The dipole moment μ_z of indole-5,6-quinone from density matrices under an energy cap

Indole-5,6-quinone, C₈H₅NO₂, has the SMILES O=C1C=C2C=CNC2=CC1=O, whose order numbers its heavy atoms. It is held planar, with these (y, z) in Å: O1 (−1.39, 3.18), C2 (−0.80, 2.12), C3 (−1.49, 0.83), C4 (−0.76, −0.33), C5 (−1.13, −1.73), C6 (0.02, −2.45), N7 (1.13, −1.62), C8 (0.73, −0.29), C9 (1.47, 0.84), C10 (0.78, 2.13), O11 (1.36, 3.20). Hydrogens lie on the outer bisectors, with C–H = 1.09 Å and N–H = 1.01 Å. Ĥ is the Coulomb Hamiltonian of 8 of its 12 valence π electrons (68 electrons in all are frozen) in 8 orbitals: π₃² π₄² π₅² π₆² of Hartree–Fock (RHF) in 6-31G, and the lowest 4 of the 5 virtual π combinations closest to the STO-3G space. Its rounded integrals define a finite-basis problem, not the continuum one. Energies are in mEh, with totals counted from E(RHF) = −509.758 Eh. The Fock levels are π₃ −514 (30% on O11), π₄ −437 (32% on C4), π₅ −408, π₆ −298 (24% on C3), π₇ 59 (15% on O1), π₈ 214, π₉ 256 (31% on C2) and π₁₀ 309 (27% on C5). Percentages are uncertified weights of orbitals on atoms and, below, of vectors in excitations i → a of the RHF determinant (only the largest are listed).

ψ is the lowest of 1764 ¹A′ states (in Cs), and A is the dipole moment μ_z, Σqz over all charges q, about the centre of nuclear charge (in D). Operators are projected on these states. Enclose ⟨A⟩ in ψ by semidefinite programs over the 1108 elements of the one- and two-electron density matrices, given the electron number N, the spin S and an upper bound U on the energy. Bounds are rounded outwards. Widths are taken from the printed bounds; other table entries, intermediate steps and diagnostics use unrounded values.

The one-electron matrix of A has the rounded eigenvalues −12.2, −10.3, −4.8, −1.7, 1.5, 5.1, 10.4, 13.5, and the frozen electrons add −11.9. Filling the unrounded ones from either end with 4 pairs gives A₋ = −70 ≤ A ≤ A₊ = 50. Shell by shell, RHF gives −11.932 (frozen electrons) − 2×9.162 (π₃) + 2×3.381 (π₄) + 2×4.112 (π₅) + 2×2.919 (π₆) ≈ −9.43. Every state has ⟨O†O⟩ ≥ 0 for O ~ aa (D), a†a† (Q) and a†a (G), and ⟨O†O + OO†⟩ ≥ 0 for aaa (T1). For O ~ a†a that keep its spin and spatial symmetry, the eigenstate ψ also obeys 28 Brillouin equations ⟨[Ĥ, O]⟩ = 0 (B) and, being the lowest, stability, ⟨[O†, [Ĥ, O]]⟩ ≥ 0 (St). So ⟨A⟩ lies between the extremes of A over all density matrices that pass these tests and have ⟨Ĥ⟩ ≤ U; no gap is needed. With U = −68.17, from full CI, verified dual solutions give these intervals, whose widths are in units of 0.614, the distance from RHF's −9.430 to the uncertified true −8.816:
conditions | largest block | seconds | energy ≥ | ⟨A⟩ | width
D and occupations ≤ 2 | 36 | 1.3 | −1776 | [−59, 41] | 160
DQ | 36 | 1.5 | −550 | [−26, 5] | 50
DQG | 64 | 3.1 | −86 | [−12.8, −5.5] | 12
DQG + B | 64 | 3.0 | −86 | [−10.7, −7.6] | 5.0
DQG + T1 | 168 | 9.1 | −72.7 | [−10.8, −7.0] | 6.2
DQG + T1 + B | 168 | 8.3 | −72.7 | [−9.6, −8.2] | 2.3

B removes 58% of the DQG width. It cannot raise the energy bound, since the relaxed set is closed under orbital rotations. T1 takes the distance from that bound to U from 17.83 to 4.53, for which a square-root law predicts a width of 7.3×√(4.53/17.83) ≈ 3.7; it is 3.8. Keeping occupations between 0 and 2, DQG + B gives [−12.1, −7.0] without D, [−11.8, −7.2] without Q and [−25, 2] without G.

On states of this N and S, with the squares O†O sorted by O's spin, the DQG certificates read, with rounded multipliers, A + 12.8 ⪰ 0.111(U − Ĥ) + squares, whose mean in ψ includes 46% from singlet G, 19% from triplet G and 17% from singlet Q; and −5.5 − A ⪰ 0.0967(U − Ĥ) + squares, whose mean in ψ includes 47% from singlet G, 21% from singlet D and 14% from singlet Q. DQG's extreme one-electron density matrices (uncertified) differ most in:
element | of A | at the minimum | in ψ | at the maximum
π₅–π₇ | 4 | −0.135 | 0.041 | 0.172
π₆–π₉ | 3.4 | −0.132 | −0.009 | 0.100
π₄–π₇ | 2.9 | −0.061 | 0.020 | 0.128
π₆–π₈ | 2.4 | −0.064 | 0.012 | 0.092
The minimum has |⟨[Ĥ, O]⟩| = 150 for the rotation of π₅ into π₇, and a violated doublet T1 condition, led by a(π₄) a(π₄) a(π₉). The maximum has |⟨[Ĥ, O]⟩| = 130 for the rotation of π₅ into π₇, and a violated doublet T1 condition, led by a(π₄) a(π₄) a(π₉).

Looser caps give these intervals, beside the extremes over genuine states under the same cap:
cap U | all ¹A′ states (uncertified) | DQG | DQG + B | DQG + B + St
none | – | [−70, 50] | [−68, 45] | [−39, 17]
0 (RHF) | [−17, −2] | [−18, −1] | [−14.4, −5.4] | [−14.4, −5.4]
−63.7 (CISD) | [−10.6, −7.1] | [−13.3, −5.1] | [−10.9, −7.5] | [−10.9, −7.5]
−68.17 (full CI) | [−8.88, −8.75] | [−12.8, −5.5] | [−10.7, −7.6] | [−10.7, −7.6]

Under the RHF cap, DQG + B gives a narrower interval than perfect knowledge of which density matrices belong to states would. With no cap, B and St leave 47% of DQG's interval, and B alone 94%. Every interval contains the RHF value, −9.43, so the direction of the correlation shift is not decided. ⟨A⟩ is negative, as DQG is the first to prove.